Seven quantum particles joined as a network of 11 bonds: bounds from springs

Seven distinguishable particles of mass 1, except that numbers 1 and 7 have mass 10, move in the three-dimensional continuum at zero total momentum. They are bonded along 12, 13, 25, 26, 27, 34, 36, 37, 45, 46, 56, and H = Σpᵢ²/2mᵢ + Σ_bonds v(r), with ħ = 1. Bound the ground-state energy E for v = −1/r and v = r^(3/2).

Bounds are rounded outwards (lower ones down, upper ones up), and the constants in their formulas in the safe direction. Percentages come from the printed numbers.

If the kinetic energy is at least Σap², with each p conjugate to its bond, then E is at least the sum of the lowest levels e(a) of ap² + v. The naive split divides each particle's 1/2m equally among its bonds. Any springs kr²/2 on the bonds give a split that wastes nothing: if their ground state has ⟨r²⟩ = (3/2)D on a bond, then a = kD²/2 and p = Σₗ⟨rₗ·r⟩pₗ/⟨r²⟩ (optimized Hall–Post). In the tables D, a and e are rounded down in turn, and sums count each bond of a row. For k = 1 the normal modes' z = ω² solve (5z − 1)(z − 3)(z − 5)(5z³ − 51z² + 143z − 75) = 0, and are 0.200, 0.677, 3, 4.04, 5, 5.48, so Σω = ΣD ≈ 9.59.
bonds | naive a | D | a
12, 13, 27, 37 | 1/40 + 1/8 = 3/20 | 0.700379 | 0.245265
25, 34 | 1/8 + 1/6 = 7/24 | 0.989837 | 0.489888
26, 36 | 1/8 + 1/8 = 1/4 | 0.933185 | 0.435417
45 | 1/6 + 1/6 = 1/3 | 1.024563 | 0.524864
46, 56 | 1/6 + 1/8 = 7/24 | 0.958820 | 0.459667

For v = −1/r, scaling gives e(a) = −0.25/a. The best springs obey k ∝ 1/D^(3/2), solved by iteration (0.05 s) and rounded.
bond | naive e | e at k = 1 | tuned k | D | a | e
12 (×4) | −1.6667 | −1.0194 | 1 | 0.7657 | 0.2931 | −0.8530
25 (×2) | −0.8572 | −0.5104 | 0.33 | 1.6058 | 0.4254 | −0.5877
26 (×2) | −1.0000 | −0.5742 | 0.41 | 1.3823 | 0.3917 | −0.6383
45 | −0.7500 | −0.4764 | 0.26 | 1.8929 | 0.4657 | −0.5369
46 (×2) | −0.8572 | −0.5439 | 0.3 | 1.7038 | 0.4354 | −0.5742
Summing over bonds gives E ≥ −12.8456 (naive), −7.8110 (k = 1) and −7.5493 (tuned k). Parabolas α + 0.436 kr²/2 that touch v lie above it, so envelope theory gives Σα + (3/2)Σω ≤ −10.0604 + 10.1561 × √0.436, and E ≤ −3.3542. A Gaussian with variances sD has ⟨H⟩ ≤ 2.5391/s − 8.0662/√s, so E ≤ −6.4061 at s = 0.396. Write it as exp(−ρ²/4s). Any function of this hyperradius ρ sees at most −0.56425∇² − 32.772/ρ in 18 dimensions, the operator that reproduces those terms, so E ≤ −6.5862.
Thus −7.5493 ≤ E ≤ −6.5862. Relative to the best upper bound, the three splits fall short by 95%, 19% and 15%, and the envelope misses by 49%. Tuning the springs closes 21% of the gap left at k = 1.

For v = r^(3/2), scaling gives e(a) ≥ 2.70809 a^(3/7). The best springs obey k ∝ 1/D^(1/4), solved by iteration (0.06 s) and rounded.
bond | naive e | e at k = 1 | tuned k | D | a | e
12 (×4) | 1.201 | 1.48278 | 1 | 0.706780 | 0.249768 | 1.49439
25 (×2) | 1.597 | 1.99456 | 0.91 | 1.029574 | 0.482310 | 1.98127
26 (×2) | 1.494 | 1.89630 | 0.93 | 0.963567 | 0.431734 | 1.88941
45 | 1.691 | 2.05439 | 0.9 | 1.074408 | 0.519458 | 2.04529
46 (×2) | 1.597 | 1.94086 | 0.92 | 1.000879 | 0.460809 | 1.94293
Summing over bonds gives E ≥ 15.871 (naive), 19.64895 (k = 1) and 19.65007 (tuned k). Parabolas α + 1.56 kr²/2 that touch v lie above it, so envelope theory gives Σα + (3/2)Σω ≤ 2.908 + 13.953 × √1.56, and E ≤ 20.336. A Gaussian with variances sD has ⟨H⟩ ≤ 3.48817/s + 21.7790 s^(3/4), so E ≤ 19.667 at s = 0.414. Functions of its hyperradius see at most −0.775149∇² + 2.51805 ρ^(3/2) in 18 dimensions, so E ≤ 19.663.
Thus 19.65007 ≤ E ≤ 19.663. Relative to the best upper bound, the three splits fall short by 19%, 0.071% and 0.066%, and the envelope misses by 3.4%. Tuning the springs closes 8% of the gap left at k = 1.